Lattice gas on the square-kagome lattice, with a hard core, V₄, V₅, V₆, ε_A and ε_B

The infinite square-kagome lattice has sites (−1,−1), (1,−1), (−1,1), (1,1) of type A and (3,0), (0,3) of type B, repeated with periods (6,0) and (0,6), with metric R² = x² + y². Each site has an occupation n = 0 or 1, and H = Σ V nᵢnⱼ, counting each pair once, with couplings labelled by symmetry class. No two particles may form a pair of class 1, 2 or 3. A particle also costs ε_A on type A and ε_B on type B.

class | R² | example | pairs per site
1 | 4 | (−1,1) to (1,1), A–A | 2/3
2 | 5 | (1,1) to (3,0), A–B | 4/3
3 | 8 | (−1,−1) to (1,1), A–A | 1/3
4 | 16 | (1,1) to (5,1), A–A | 2/3
5 | 17 | (1,1) to (−3,0), A–B | 4/3
6 | 18 | (3,0) to (0,3), B–B | 2/3

Bound the least energy per site E₀ at each density θ from 0 to close packing, for (V₄, V₅, V₆, ε_A, ε_B) = (12, 3, 10, 0, 12), (3, 2, 3, 2, 0), (−5, 3, 5, 0, 4) and (−4, 1, 2, 4, 0).

With spatial averages θ = ⟨n⟩ and P = ⟨nᵢnⱼ⟩, the energy per site is E = (2/3)V₄P₄ + (4/3)V₅P₅ + (2/3)V₆P₆ + (2/3)ε_A θ_A + (1/3)ε_B θ_B. An inequality that holds in every state of a small cluster can be averaged over all the cluster's symmetry images. That makes it a linear constraint on these moments in any configuration, periodic or not. Below, a, b, c, … are the values on a cluster's sites, in order, and brackets give the classes of their pairs. Coexisting domains of two structures attain the chord between their points (θ, E). Kanamori's method proves a chord to be E₀ by writing E minus the chord as a sum of nonnegative terms. Overall θ = (2θ_A + θ_B)/3.

For (12, 3, 10, 0, 12), E = 4θ_B + 8P₄ + 4P₅ + (20/3)P₆. A search of periodic cells suggests these structures, with moments (θ_A, θ_B, P₄, P₅, P₆):
I: the empty lattice; (0, 0, 0, 0, 0); θ = 0, E = 0
II: particles only where x − y ≡ 2 mod 3 (6-site cell); (1/4, 0, 0, 0, 0); θ = 1/6, E = 0
III: particles only at (−3,0), (1,1), (−1,5), with periods (6,6), (6,−6) (12-site cell); (1/4, 1/4, 0, 1/8, 0); θ = 1/4, E = 3/2
IV: particles only where x + y ≡ 2, 4, 9 mod 12 (12-site cell); (1/4, 1/2, 0, 1/4, 1/4); θ = 1/3, E = 14/3

Chord I–II is exact, as E = 4θ_B + 8P₄ + 4P₅ + (20/3)P₆ ≥ 0.
On the triangle a (1,−1), b (−3,0), c (1,1) [types ABA; ac excluded; ab, bc in class 5], the integer N = a−b+c has ⟨N⟩ = 2θ_A − θ_B and ⟨N²⟩ = 2θ_A + θ_B − 4P₅, so N(N−1) ≥ 0 gives L₁ = θ_B − 2P₅ ≥ 0.
On the 5-site cluster a (−1,−1), b (1,−1), c (3,0), d (−1,1), e (1,1) [types AABAA; ab, ad, ae, bc, bd, be, ce, de excluded; ac, cd in 5], N = a+b+c+d+e has ⟨N⟩ = 4θ_A + θ_B and ⟨N²⟩ = 4θ_A + θ_B + 4P₅, so (N−1)(N−2) ≥ 0 gives L₂ = 1 − 4θ_A − θ_B + 2P₅ ≥ 0.
Chord II–III is exact, as E − (18θ − 3) = L₁ + 3L₂ + 8P₄ + (20/3)P₆ ≥ 0.
On a (1,−1), b (3,0), c (−1,1), d (1,1), e (0,3) [types ABAAB; ab, ac, ad, bd, cd, ce, de excluded; ae, bc in 5; be in 6], N = a+b+c+d+e has ⟨N⟩ = 3θ_A + 2θ_B and ⟨N²⟩ = 3θ_A + 2θ_B + 4P₅ + 2P₆, so (N−1)(N−2) ≥ 0 gives L₃ = 1 − 3θ_A − 2θ_B + 2P₅ + P₆ ≥ 0.
Chord III–IV is exact, as E − (38θ − 8) = 6L₁ + (4/3)L₂ + (20/3)L₃ + 8P₄ ≥ 0.
On (−3,0), (1,1) [types BA; in class 5], L₄ = ⟨b(1−a)⟩ = θ_A − P₅ ≥ 0.
Also 1/3 − θ = (1/3)L₂ + (2/3)L₄, so IV is close-packed.

So at chemical potential μ the ground state has θ = 1/6 for 0 < μ < 18 and θ = 1/4 for 18 < μ < 38. A linear program at fixed θ also bounds E₀, starting from the range that the one-site moments leave each term alone (Fréchet's inequalities). The table gives its bound at the θ of II, III and IV as larger clusters are admitted, and the worst gap there, relative to |E| = 14/3 of IV.

θ | 1/6 | 1/4 | 1/3 | gap
each term alone (Fréchet) | 0 | 0 | 0 | 100%
plus L on ≤ 3 sites | 0 | 0 | 0 | 100%
plus L on ≤ 5 sites | 0 | 3/2 | 14/3 | 0

For (3, 2, 3, 2, 0), E = (4/3)θ_A + 2P₄ + (8/3)P₅ + 2P₆. The candidates are:
I: θ = 0, E = 0
V: particles only where y ≡ 0 mod 2 (6-site cell); (0, 1/2, 0, 0, 0); θ = 1/6, E = 0
III: θ = 1/4, E = 2/3
IV: θ = 1/3, E = 3/2

Chord I–V is exact, as E = (4/3)θ_A + 2P₄ + (8/3)P₅ + 2P₆ ≥ 0.
Chord V–III is exact, as E − (8θ − 4/3) = (4/3)L₃ + 2P₄ + (2/3)P₆ ≥ 0.
On (0,−3), (−3,0), (1,1) [types BBA; ac, bc in 5; ab in 6], (a+b−c)(a+b−c−1) ≥ 0 gives L₅ = θ_A − 2P₅ + P₆ ≥ 0.
Chord III–IV is exact, as E − (10θ − 11/6) = (1/3)L₂ + (3/2)L₃ + (1/2)L₅ + 2P₄ ≥ 0.
So θ = 1/6 for 0 < μ < 8 and θ = 1/4 for 8 < μ < 10. At θ = 1/3 the linear program's bound, with Fréchet's inequalities always kept, drops from 3/2 to 6/5 without L₃. No other single L matters there.

For (−5, 3, 5, 0, 4), E = (4/3)θ_B − (10/3)P₄ + 4P₅ + (10/3)P₆. The candidates are:
I: θ = 0, E = 0
VI: particles only at (1,1), (5,1), (1,5), (5,5), with periods (12,0), (0,12) (24-site cell); (1/4, 0, 1/4, 0, 0); θ = 1/6, E = −5/6
VII: particles only at (0,−3), (6,−3), (1,1), (5,1), (1,5), (5,5), with periods (12,0), (0,12) (24-site cell); (1/4, 1/4, 1/4, 1/8, 0); θ = 1/4, E = 0
VIII: particles only at (0,−3), (6,−3), (−3,0), (1,1), (5,1), (1,5), (5,5), (−3,6), with periods (12,0), (0,12) (24-site cell); (1/4, 1/2, 1/4, 1/4, 1/4); θ = 1/3, E = 5/3

On (1,1), (5,1) [types AA; in class 4], L₆ = ⟨b(1−a)⟩ = θ_A − P₄ ≥ 0.
Chord I–VI is exact, as E + 5θ = (10/3)L₆ + 3θ_B + 4P₅ + (10/3)P₆ ≥ 0.
Chord VI–VII is exact, as E − (10θ − 5/2) = (1/2)L₁ + (5/2)L₂ + (10/3)L₆ + (10/3)P₆ ≥ 0.
Chord VII–VIII is exact, as E − (20θ − 5) = (14/3)L₂ + (1/3)L₃ + 3L₅ + (10/3)L₆ ≥ 0.
So θ = 1/6 for −5 < μ < 10 and θ = 1/4 for 10 < μ < 20. At θ = 1/3 the linear program's bound drops from 5/3 to 10/9 without L₂ and 8/5 without L₃. No other single L matters there.

For (−4, 1, 2, 4, 0), E = (8/3)θ_A − (8/3)P₄ + (4/3)P₅ + (4/3)P₆. The candidates are:
I: θ = 0, E = 0
V: θ = 1/6, E = 0
VII: θ = 1/4, E = 1/6
VIII: θ = 1/3, E = 2/3

Chord I–V is exact, as E = (8/3)L₆ + (4/3)P₅ + (4/3)P₆ ≥ 0.
On a (−1,−1), b (1,−1), c (3,0), d (−1,1), e (1,1), f (0,3) [types AABAAB; ab, ad, ae, bc, bd, be, ce, de, df, ef excluded; ac, af, bf, cd in 5; cf in 6], N = a+b+c+d+e+f has ⟨N⟩ = 4θ_A + 2θ_B and ⟨N²⟩ = 4θ_A + 2θ_B + 8P₅ + 2P₆, so (N−1)(N−2) ≥ 0 gives L₇ = 1 − 4θ_A − 2θ_B + 4P₅ + P₆ ≥ 0.
Chord V–VII is exact, as E − (2θ − 1/3) = (8/3)L₆ + (1/3)L₇ + P₆ ≥ 0.
Chord VII–VIII is exact, as E − (6θ − 4/3) = (2/3)L₂ + (2/3)L₃ + (2/3)L₅ + (8/3)L₆ ≥ 0.
So θ = 1/6 for 0 < μ < 2 and θ = 1/4 for 2 < μ < 6. At θ = 1/3 the linear program's bound drops from 2/3 to 8/15 without L₃. No other single L matters there.

The searches whose results were kept took 0.01 s, with candidate clusters and inequalities already listed.